Three qubits on a chain with XY exchange, and two modes with longitudinal and bond coupling

With Pauli matrices X, Y, Z and untruncated oscillators a and b, in units of a's quantum,
H = −0.25(X₁X₂ + Y₁Y₂ + X₂X₃ + Y₂Y₃) + a†a + 2b†b + (0.2(Z₁ + Z₃) − 0.4Z₂)(a + a†) + 0.2(X₁X₂ + Y₁Y₂ − X₂X₃ − Y₂Y₃)(b + b†).
Bound the ground energy E from below, by sums of squares and by constraints on the ground state's moments.

Bounds are rounded outwards (lower ones down, upper ones up). Gaps and percentages come from the printed numbers, unless stated otherwise.

H is real and commutes with Z₁Z₂Z₃, X₁X₂X₃(−1)^(a†a) and the relabelling (3 → 1, 1 → 3, b → −b). A Ritz state with up to 10 quanta gives E ≤ −1.042631, which is S ≈ 0.336 below the uncoupled level at −0.707. Dropping the squares A†A with A = 0.2(Z₁ + Z₃) − 0.4Z₂ + a and 2A†A with A = 0.1(X₁X₂ + Y₁Y₂ − X₂X₃ − Y₂Y₃) + b leaves −0.32 − 0.25(X₁X₂ + Y₁Y₂ + X₂X₃ + Y₂Y₃) + 0.2(Z₁Z₂ + Z₂Z₃) + 0.04(X₁X₃ + Y₁Y₃) − 0.08Z₁Z₃, so E ≥ −1.2562, a gap of 0.64 S.

Any other squares A†A may be dropped too, if what remains acts on the qubits alone. Letting A combine a, a†, b, b† and qubit operators of the same symmetry gives −1.0800, closing 83% of that gap. Further terms in A, the best pair first, with the runners-up in brackets:
X₁X₃a and X₁X₃a†: −1.0767, 84% closed (in their place, the pair with Y₁Y₃a would reach about −1.0767 and that with Z₁Z₃b −1.0772).
(i(X₁Y₂a − Y₂X₃a)) and (i(X₁Y₂a† − Y₂X₃a†)): −1.0556, 94% closed (in their place, the pair with (Y₁Y₂Z₃a − Z₁Y₂Y₃a) would reach about −1.0568 and that with (X₁X₂a + X₂X₃a) −1.0684).
(X₁X₂a + X₂X₃a) and (X₁X₂a† + X₂X₃a†): −1.0476, 98% closed (in their place, the pair with Y₁Y₃a would reach about −1.0526 and that with Z₁Z₃a −1.0526).
(i(Y₁X₂Z₃a + Z₁X₂Y₃a)) and (i(Y₁X₂Z₃a† + Z₁X₂Y₃a†)): −1.0461, 98% closed (in their place, the pair with Y₁Y₃b would reach about −1.0462 and that with Z₁Z₃b −1.0465).
Y₁Y₃b and Y₁Y₃b†: −1.0448, 99% closed (in their place, the pair with Z₁Z₃b would reach about −1.0450 and that with (Y₁Y₂Z₃a − Z₁Y₂Y₃a) −1.0461).

Pruned and rounded, such a certificate is H = R + Σ Qᵢⱼvᵢ†vⱼ, with Q positive semidefinite and given by its lower triangle:
v = (Z₁ + Z₃, i(X₁Y₂ + Y₂X₃), a, X₁X₂a + X₂X₃a, X₁X₃a),
Q = [0.075; 0.047, 0.059; 0.153, 0.063, 0.356; 0.081, 0.1, 0.109, 0.172; −0.047, −0.063, −0.057, −0.109, 0.07].
v = (X₁X₂ − X₂X₃, Y₁Y₂ − Y₂Y₃, Z₁Z₂ − Z₂Z₃, i(X₁Z₂Y₃ − Y₁Z₂X₃), b, b†, i(X₁Y₂a − Y₂X₃a), i(X₁Y₂a† − Y₂X₃a†)),
Q = [0.097; 0.058, 0.079; 0.008, 0.032, 0.022; −0.078, −0.085, −0.037, 0.111; 0.155, 0.166, −0.011, −0.05, 1.972; 0.045, 0.034, 0.011, −0.05, 0, 0.028; 0.066, 0, −0.019, −0.019, 0.024, 0.026, 0.082; 0.034, 0.047, 0.023, −0.058, 0.026, 0.024, 0, 0.033].
Expanding reproduces H's terms with oscillators, for example:
Z₁a: 0.153 + 0.047 = 0.2
Z₂a: −2·0.1 − 2·0.066 − 2·0.034 = −0.4
X₁X₂b: 0.155 + 0.045 = 0.2
Y₁Y₂b: 0.166 + 0.034 = 0.2
a†a: 0.356 + 2·0.172 + 0.07 + 2·0.082 + 2·0.033 = 1
b†b: 1.972 + 0.028 = 2
iX₁Y₂a: −0.063 + 0.063 = 0
iY₁X₂a: 0.081 − 0.019 − 0.023 + 0.019 − 0.058 = 0
iX₁Y₃a: −0.047 + 0.047 = 0
Z₁Z₂b: −0.011 + 0.011 = 0
What remains is R = −0.98 − 0.016(X₁X₂ − Y₁Y₂ + X₂X₃ − Y₂Y₃) + 0.116(Z₁Z₂ + Z₁Z₃ + Z₂Z₃) − 0.006X₁X₃ + 0.01Y₁Y₃, whose lowest eigenvalue gives E ≥ −1.1. This short version closes 73% of the first gap.

Allowing every A that is linear in the oscillators is the same as minimizing ⟨H⟩ over moments of degree 2 with all ⟨A†A⟩ ≥ 0, and gives −1.04322. An eigenstate also has ⟨[H, O]⟩ = 0, which that optimum violates. Of the most violated cases, these four gain most, with shares from unrounded bounds:
[H, X₁X₂Z₃a] = −0.2X₁X₂ − 0.4iX₁Y₂Z₃ + 0.2iY₁X₂Z₃ + 0.5iX₁Y₃a − X₁X₂Z₃a + 0.4i(X₁Y₃ab + X₁Y₃b†a) − 0.8i(X₁Y₂Z₃a² + X₁Y₂Z₃a†a) + 0.4i(Y₁X₂Z₃a² + Y₁X₂Z₃a†a) has the mean 0.0032. Imposed alone, it closes 1.4% of what is left.
[H, Y₁Y₂Z₃a] = −0.2Y₁Y₂ − 0.2iX₁Y₂Z₃ + 0.4iY₁X₂Z₃ − 0.5iY₁X₃a − Y₁Y₂Z₃a − 0.4i(Y₁X₃ab + Y₁X₃b†a) − 0.4i(X₁Y₂Z₃a² + X₁Y₂Z₃a†a) + 0.8i(Y₁X₂Z₃a² + Y₁X₂Z₃a†a) has the mean 0.0032. Imposed alone, it closes 1.4% of what is left.
[H, Z₂a] = 0.4 − 0.2(Z₁Z₂ + Z₂Z₃) − Z₂a + 0.5i(X₁Y₂a − Y₁X₂a − X₂Y₃a + Y₂X₃a) − 0.4i(X₁Y₂ab + X₁Y₂b†a − Y₁X₂ab − Y₁X₂b†a + X₂Y₃ab + X₂Y₃b†a − Y₂X₃ab − Y₂X₃b†a) has the mean −0.0029. Imposed alone, it closes under 1% of what is left.
[H, iX₁Y₂a] = −0.4X₁X₂ − 0.2Y₁Y₂ − 0.2iX₁Y₂Z₃ − 0.5(Z₁a − Z₂a) − iX₁Y₂a + 0.5X₁Z₂X₃a + 0.4(Z₁ab + Z₁b†a − Z₂ab − Z₂b†a) − 0.8(X₁X₂a² + X₁X₂a†a) − 0.4(Y₁Y₂a² + Y₁Y₂a†a) + 0.4(X₁Z₂X₃ab + X₁Z₂X₃b†a) has the mean −0.0041. Imposed alone, it closes under 1% of what is left.
A ground state has ⟨O†[H, O]⟩ ≥ 0 as well, since O cannot lower its energy. The cases that limit the fourth moments are
O = a²: ⟨0.4(Z₁a†²a + Z₃a†²a) − 0.8Z₂a†²a + 2a†²a²⟩ ≤ 0.
O = ab: ⟨0.2(Z₁a†b†b + Z₃a†b†b) − 0.4Z₂a†b†b + 0.2(X₁X₂a†b†a + Y₁Y₂a†b†a − X₂X₃a†b†a − Y₂Y₃a†b†a) + 3a†b†ab⟩ ≤ 0.
O = b²: ⟨0.4(X₁X₂b†²b + Y₁Y₂b†²b − X₂X₃b†²b − Y₂Y₃b†²b) + 4b†²b²⟩ ≤ 0.

In the table O runs over the products whose commutator fits the degree, and ⟨Oᵢ†[H, Oⱼ]⟩ is a positive matrix. A row keeps the bound from a subset of its constraints if that came out higher.
constraints | moments | lower bound | gap/S | time
degree 2: squares | 68 | −1.04322 | 0.0018 | 20 ms
and [H, O] | 68 | −1.04305 | 0.0012 | 30 ms
and O†[H, O] | 68 | −1.04305 | 0.0012 | 90 ms
degree 4: squares alone | 297 | −1.04322 | 0.0018 | 0.4 s
and O†[H, O] for O = a², ab, b² | 297 | −1.042653 | 6.5e-5 | 0.4 s
and [H, O] | 297 | −1.042643 | 3.6e-5 | 0.7 s
and O†[H, O] | 297 | −1.042643* | 3.6e-5 | 3 s
*Proved, but the solver was too inaccurate to tell whether these constraints give more.
Squares of degree 4 alone gain nothing, as their quartic terms cannot cancel. The solver's residuals are bounded with the ground state's ‖aᵏψ‖ ≤ 0.8ᵏ and ‖bᵏψ‖ ≤ 0.4ᵏ, which follow from taking those powers for O. Maximizing ⟨H⟩ under the last row's constraints gives E ≤ −1.04248 with no trial state.

With ⟨H⟩ held below the Ritz bound, the sixth row encloses these moments of the equal mixture of ground states:
moment | first row's optimum (uncertified) | proved
⟨X₁X₂⟩ | 0.519 | [0.5191, 0.5193]
⟨Y₁Y₂⟩ | 0.519 | [0.5191, 0.5193]
⟨Z₁a⟩ | −0.474 | [−0.4733, −0.4732]
⟨Z₂a⟩ | 0.443 | [0.4415, 0.4416]
⟨X₁X₂b⟩ | −0.089 | [−0.0892, −0.0891]
⟨Y₁Y₂b⟩ | −0.089 | [−0.0892, −0.0891]
⟨a²⟩ | 0.367 | [0.3659, 0.3660]
⟨a†a⟩ | 0.308 | [0.3071, 0.3073]
⟨b†b⟩ | 0.022 | [0.0219, 0.0220]